Ground-state bootstrap of an anharmonic well in a magnetic field

A spinless particle of unit mass and charge moves in ℝ², with ħ = 1, in a uniform field B = 4 across the plane. H = ½(p − A)² + V, with A = ½B(−y, x) and
  V = −0.5x² + 0.5x⁴ + 0.25y⁴ + 0.25x²y + 0.5x²y².
Bound the ground energy E₀ on both sides.

Bounds, including those on V and trial energies, are rounded outwards (lower ones down, upper ones up). Widths, growth factors and percentages come from the printed numbers, and keep two significant digits.

Expanded,
  H = 0.5p_x² + 0.5p_y² − 2xp_y + 2yp_x + 0.5x⁴ + 0.5x²y² + 0.25y⁴ + 0.25x²y + 1.5x² + 2y².
Means are averaged over the symmetry x → −x with complex conjugation. The equations of motion are
  i[H, x] = p_x + 2y
  i[H, y] = p_y − 2x
  i[H, p_x] = 2p_y − 2x³ − xy² − 0.5xy − 3x
  i[H, p_y] = −2p_x − x²y − y³ − 0.25x² − 4y
and stationarity gives
  O = x: ⟨p_x⟩ + 2⟨y⟩ = 0
  O = p_y: −2⟨p_x⟩ − ⟨x²y⟩ − ⟨y³⟩ − 0.25⟨x²⟩ − 4⟨y⟩ = 0
  O = xy: ⟨xp_y⟩ + ⟨yp_x⟩ − 2⟨x²⟩ + 2⟨y²⟩ = 0
  O = xp_x: ⟨p_x²⟩ + 2⟨xp_y⟩ + 2⟨yp_x⟩ − 2⟨x⁴⟩ − ⟨x²y²⟩ − 0.5⟨x²y⟩ − 3⟨x²⟩ = 0
  O = yp_y: ⟨p_y²⟩ − 2⟨xp_y⟩ − 2⟨yp_x⟩ − ⟨x²y²⟩ − ⟨y⁴⟩ − 0.25⟨x²y⟩ − 4⟨y²⟩ = 0
No operator lowers the ground energy, so ⟨O†[H, O]⟩ ≥ 0:
  O = x − iy: −⟨xp_y⟩ + ⟨yp_x⟩ + 2⟨x²⟩ + 2⟨y²⟩ + 1 ≥ 0
  O = p_x + ip_y: −2⟨p_x²⟩ − 2⟨p_y²⟩ + 2⟨x³p_y⟩ − ⟨x²yp_x⟩ + ⟨xy²p_y⟩ − ⟨y³p_x⟩ − 0.25⟨x²p_x⟩ + 0.5⟨xyp_y⟩ + 3⟨xp_y⟩ − 4⟨yp_x⟩ + 3.5⟨x²⟩ + 2⟨y²⟩ + 0.25⟨y⟩ + 3.5 ≥ 0
  O = p_x − ip_y: 2⟨p_x²⟩ + 2⟨p_y²⟩ − 2⟨x³p_y⟩ + ⟨x²yp_x⟩ − ⟨xy²p_y⟩ + ⟨y³p_x⟩ + 0.25⟨x²p_x⟩ − 0.5⟨xyp_y⟩ − 3⟨xp_y⟩ + 4⟨yp_x⟩ + 3.5⟨x²⟩ + 2⟨y²⟩ + 0.25⟨y⟩ + 3.5 ≥ 0
  O = p_x − ix: −⟨p_x²⟩ + 2⟨xp_y⟩ − 2⟨yp_x⟩ − 2⟨x⁴⟩ − ⟨x²y²⟩ − 0.5⟨x²y⟩ + 0.5⟨y²⟩ + 0.25⟨y⟩ + 2 ≥ 0
  O = p_y − iy: −⟨p_y²⟩ + 2⟨xp_y⟩ − 2⟨yp_x⟩ − ⟨x²y²⟩ − ⟨y⁴⟩ − 0.25⟨x²y⟩ + 0.5⟨x²⟩ − 2.5⟨y²⟩ + 2.5 ≥ 0
Products of x and p are Weyl-ordered.

The lowest Landau level and V ≥ −0.141, which a sum of squares proves, give E₀ ≥ 1.859. With mixed moments, H equals 1.9 + v†Gv, where the positive pivots of G's Gaussian elimination show that it is a sum of squares:
  v = (ip_y, p_x, y², x², y, ix, 1), G = [0.5, 0.481, −0.02, 0.02, 1.07, −1, 0.0067; 0.481, 0.5, 0, 0, 1, −1, 0; −0.02, 0, 0.25, 0.25, 0, 0.02, −0.166; 0.02, 0, 0.25, 0.5, 0.125, −0.02, −0.271; 1.07, 1, 0, 0.125, 2.332, −2.11, −0.02; −1, −1, 0.02, −0.02, −2.11, 2.042, −0.007; 0.0067, 0, −0.166, −0.271, −0.02, −0.007, 0.17], pivots ≈ 0.50, 0.037, 0.24, 0.21, 0.0050, 0.0033, 0.011
So E₀ ≥ 1.9.

By themselves, squares O†O with O above weight 2 add nothing, since their leading terms can't cancel. They count in the rows that impose both ⟨O†O⟩ ≥ 0 and ⟨O†[H, O]⟩ ≥ 0. The weights are 1 for x and y and 2 for each momentum. The table has the least and greatest ⟨H⟩ that the constraints allow, for all O up to a weight, from exactly checked semidefinite duals. The width between them is relative to E₀ − min V ≈ 2.17.

constraints | free moments | lower | upper | width | seconds
squares only | 16 | 1.91 | none | — | 0.01
both, weight 2 | 13 | 1.91 | 2.16 | 0.12 | 0.03
both, weight 3 | 27 | 2.02970 | 2.041 | 0.0052 | 0.08
both, weight 4 | 43 | 2.0301402 | 2.030157 | 7.7×10⁻⁶ | 0.3
both, weight 5 | 70 | 2.03014133 | 2.03014137 | 1.8×10⁻⁸ | 2

A trial state with 46 oscillator states a mode gives E₀ ≤ 2.03014135. With constraints left out at weight 3, each bound's distance from the opposite end of the best interval, [2.03014133, 2.03014135], grows by the factor in brackets:

restriction | lower | upper
momenta appear in no product | 2.001 (×66) | 2.15 (×11)
no O above weight 2 mixes variables | 2.0265 (×8.3) | 2.047 (×1.6)
⟨O†[H, O]⟩ ≥ 0 only to weight 2, stationarity kept | 1.91 (×270) | 2.16 (×12)
⟨O†O⟩ only to weight 2 | 1.960 (×160) | 2.15 (×11)

With ⟨H⟩ at most the trial state's energy, the constraints bound other means, beside uncertified values.

mean of | certified at weight 3 | an optimum with squares only
L = xp_y − yp_x | [0.020, 0.032] | 0.35
x² + y² | [0.4699, 0.4750] | 0.66
y | [−0.0723, −0.0681] | −0.12
x² − y² | [0.0384, 0.0475] | 0.31
(x² + y²)² | [0.4308, 0.4383] | 0.44

The trial states (x + iy)ᵐ exp(−(x² + y²)/4v) have energies
  m = 0: 0.25/v + 3.5v + 2.75v² ≤ 2.038 at v = 0.23
  m = 1: 0.5/v − 2 + 7v + 8.25v² ≤ 2.213 at v = 0.22
At B = 0, weight 3 and a trial state put the ground energy in [0.8301, 0.8343], so the diamagnetic shift is in [1.19584, 1.20005]. Keeping the zero-field state adds B²⟨x² + y²⟩/8 ≈ 1.657, which is 38% above the shift's upper bound. In other fields, at weight 3:

B | E₀ | ⟨xp_y − yp_x⟩
2 | [1.203, 1.229] | [0.002, 0.058]
6 | [2.984, 2.996] | [0.06, 0.45]
8 | [3.9671, 3.9754] | [0.16, 0.93]